Ising model on the NbO net: how to share the energy among clusters

The infinite NbO net consists of the integer points (x, y, z) with one or two odd coordinates, with metric R² = x² + y² + z². Each site has a spin σ = ±1, and H = Σ J σᵢσⱼ, counting each pair once, with couplings labelled by symmetry class.

class | R² | example | pairs per site
1 | 1 | (1,0,0) to (1,1,0) | 2
2 | 2 | (1,0,0) to (0,1,0) | 4
3 | 3 | (1,1,0) to (0,0,1) | 4
4 | 4 | (0,1,0) to (2,1,0), a site at its midpoint | 2

Bound the ground-state energy per site, E₀, for (J₁, J₂, J₃, J₄) = (20, 10, 7, 2), (20, 11, 3, 2) and (6, 4, 3, −1).

With spatial averages C = ⟨σᵢσⱼ⟩, the energy per site is E = 2J₁C₁ + 4J₂C₂ + 4J₃C₃ + 2J₄C₄. If a cluster's energy ε averages to E over its symmetry images, then E₀ ≥ min ε. Equal shares divide each coefficient by the number of such terms in the cluster. Optimized shares, from a linear program, move weight between terms that are congruent under the lattice's symmetries. Consistent marginals also allow differences of congruent products that are not in H, which average to zero too. Every bound is checked exactly on all states. The clusters need not be nested, and a site's letter also stands for its value.

sites | cluster | terms in C₁, C₂, C₃, C₄ | states up to symmetry
6 | a (1,0,−1), b (1,0,0), c (0,1,0), d (1,1,0), e (2,1,0), f (1,0,1) | 5, 4, 4, 2 | 21
7 | a (1,0,−1), b (0,−1,0), c (2,−1,0), d (1,0,0), e (0,1,0), f (2,1,0), g (1,0,1) | 2, 4, 8, 3 | 42
10 | a (0,0,−1), b (−1,−1,0), c (0,−1,0), d (1,−1,0), e (−1,0,0), f (1,0,0), g (−1,1,0), k (0,1,0), l (1,1,0), m (0,0,1) | 8, 12, 8, 4 | 153
12 | a (0,1,0), b (1,1,0), c (2,1,0), d (0,0,1), e (1,0,1), f (2,0,1), g (0,2,1), k (1,2,1), l (2,2,1), m (0,1,2), o (1,1,2), p (2,1,2) | 8, 12, 16, 8 | 378
13 | a (0,0,−1), b (1,0,−1), c (2,0,−1), d (0,−1,0), e (1,−1,0), f (2,−1,0), g (1,0,0), k (0,1,0), l (1,1,0), m (2,1,0), o (0,0,1), p (1,0,1), r (2,0,1) | 12, 20, 16, 6 | 756

The 6-site cluster can be checked by hand. The table below lists its states up to symmetry and a flip of all spins, with their sums of the terms in C₁, C₂, C₃, C₄, and their energies.
For (20, 10, 7, 2), equal shares for (C₁, C₂, C₃, C₄) are (8, 10, 7, 2), which gives ε₁ ≥ −40. Adding (1/2)(ab + bf + cd + de) − 2bd, which averages to 0, gives ε₁′ ≥ −36.
For (20, 11, 3, 2), equal shares are (8, 11, 3, 2), which gives ε₂ ≥ −52. Adding −(3/2)(ab + bf + cd + de) + 6bd, which averages to 0, gives ε₂′ ≥ −40.
For (6, 4, 3, −1), equal shares are (12/5, 4, 3, −1), which gives ε₃ ≥ −114/5. Adding (3/5)(ab + bf + cd + de) − (12/5)bd, which averages to 0, gives ε₃′ ≥ −18.

abcdef | sums of its terms | ε₁ | ε₁′ | ε₂ | ε₂′ | 5ε₃ | ε₃′
++++++ | 5, 4, 4, 2 | 112 | 112 | 100 | 100 | 190 | 38
+++++− | 3, 2, 0, 0 | 44 | 43 | 46 | 49 | 76 | 14
++++−− | 1, 0, 0, −2 | 4 | 2 | 4 | 10 | 22 | 2
+++−++ | −1, 0, 4, 2 | 24 | 26 | 8 | 2 | 38 | 10
+++−+− | −3, 2, 0, 0 | −4 | −3 | −2 | −5 | 4 | 2
+++−−+ | 1, −2, 0, 0 | −12 | −9 | −14 | −23 | −28 | −2
+++−−− | −1, 0, 0, −2 | −12 | −10 | −12 | −18 | −2 | 2
++−+−+ | 1, 0, −4, 2 | −16 | −18 | 0 | 6 | −58 | −14
++−+−− | −1, −2, 0, 0 | −28 | −31 | −30 | −21 | −52 | −14
++−−−+ | 3, −4, −4, 2 | −40 | −36 | −28 | −40 | −114 | −18
+−+−++ | −3, −4, 4, 2 | −32 | −36 | −52 | −40 | −66 | −18
+−−+−+ | −5, 4, −4, 2 | −24 | −24 | −4 | −4 | −50 | −10

For (20, 10, 7, 2), take σ = −1 only where x + y + z ≡ 0 mod 2 (6-site cell). Its moments (C₁, C₂, C₃, C₄) are (−1, 1, −1, 1), so E₀ ≤ −24. The table gives a lowest state of each cluster under equal shares, and its lower bounds. Gaps, in brackets, are relative to the ordering energy (a uniformly random configuration’s energy minus this one’s), 24. An entry “same” repeats the bound to its left.

sites | lowest state | equal | optimized | marginals
6 | ++−−−+ | −40 (67%) | −36 (50%) | same
7 | +++−+++ | −48 (100%) | same | same
10 | +−+−−−−+−+ | −112/3 (56%) | −104/3 (44%) | −32 (33%)
12 | +−+−+−−+−+−+ | −48 (100%) | same | same
13 | +−++−+−+−++−+ | −88/3 (22%) | −24 | same

So E₀ = −24. On 6 sites equal shares pick ++−−−+, which, averaged over the cluster's symmetries, gives ⟨bd⟩ = −1 but ⟨ab⟩ = 1, although these are congruent. On 10 sites optimized shares still allow ++−+−−−+−+ (2/3) and +−+−−−−+−+ (1/3), which give ⟨acem⟩ = −1/3 but ⟨acef⟩ = 1/3.

For (20, 11, 3, 2), take σ = −1 only at (0,1,0), (1,2,0), (0,3,0), (0,0,1), (1,0,1), (1,2,1), (0,1,2), (1,2,2), (0,3,2), (1,0,3), (0,1,3), (0,3,3), with periods (2,0,0), (0,4,0), (0,0,4) (24-site cell). Its moments are (−1/3, −1/3, 1/3, 1/2), so E₀ ≤ −22. Gaps, in brackets, are relative to the ordering energy, 22.

sites | lowest state | equal | optimized | marginals
6 | +−+−++ | −52 (136%) | −40 (82%) | same
7 | +++−+++ | −68 (209%) | same | same
10 | ++−+−−+−++ | −116/3 (76%) | −92/3 (39%) | −88/3 (33%)
12 | +−+−+−−+−+−+ | −68 (209%) | same | same
13 | +−+−+−+−+−+−+ | −556/15 (68%) | −68/3 (3.0%) | same

So −68/3 ≤ E₀ ≤ −22. On 10 sites optimized shares still allow ++−+−−−+−+ (2/3) and +−+−−−−+−+ (1/3), which give ⟨am⟩ = 1 but ⟨ck⟩ = 1/3.

For (6, 4, 3, −1), take σ = −1 only where z ≡ 0 mod 2 (6-site cell). Its moments are (1/3, −1/3, −1, 1), so E₀ ≤ −46/3. Gaps, in brackets, are relative to the ordering energy, 46/3. Consistent marginals gain nothing over optimized shares on these clusters.

sites | lowest state | equal | optimized
6 | ++−−−+ | −114/5 (49%) | −18 (17%)
7 | +++−+++ | −18 (17%) | same
10 | +−+−−−−+−+ | −58/3 (26%) | −46/3
12 | +++−−−−−−+++ | −18 (17%) | same
13 | +++−−−+−−−+++ | −78/5 (1.7%) | −46/3

So E₀ = −46/3.

The linear programs for the two largest clusters took 0.1 s on 12 sites and 0.3 s on 13 sites.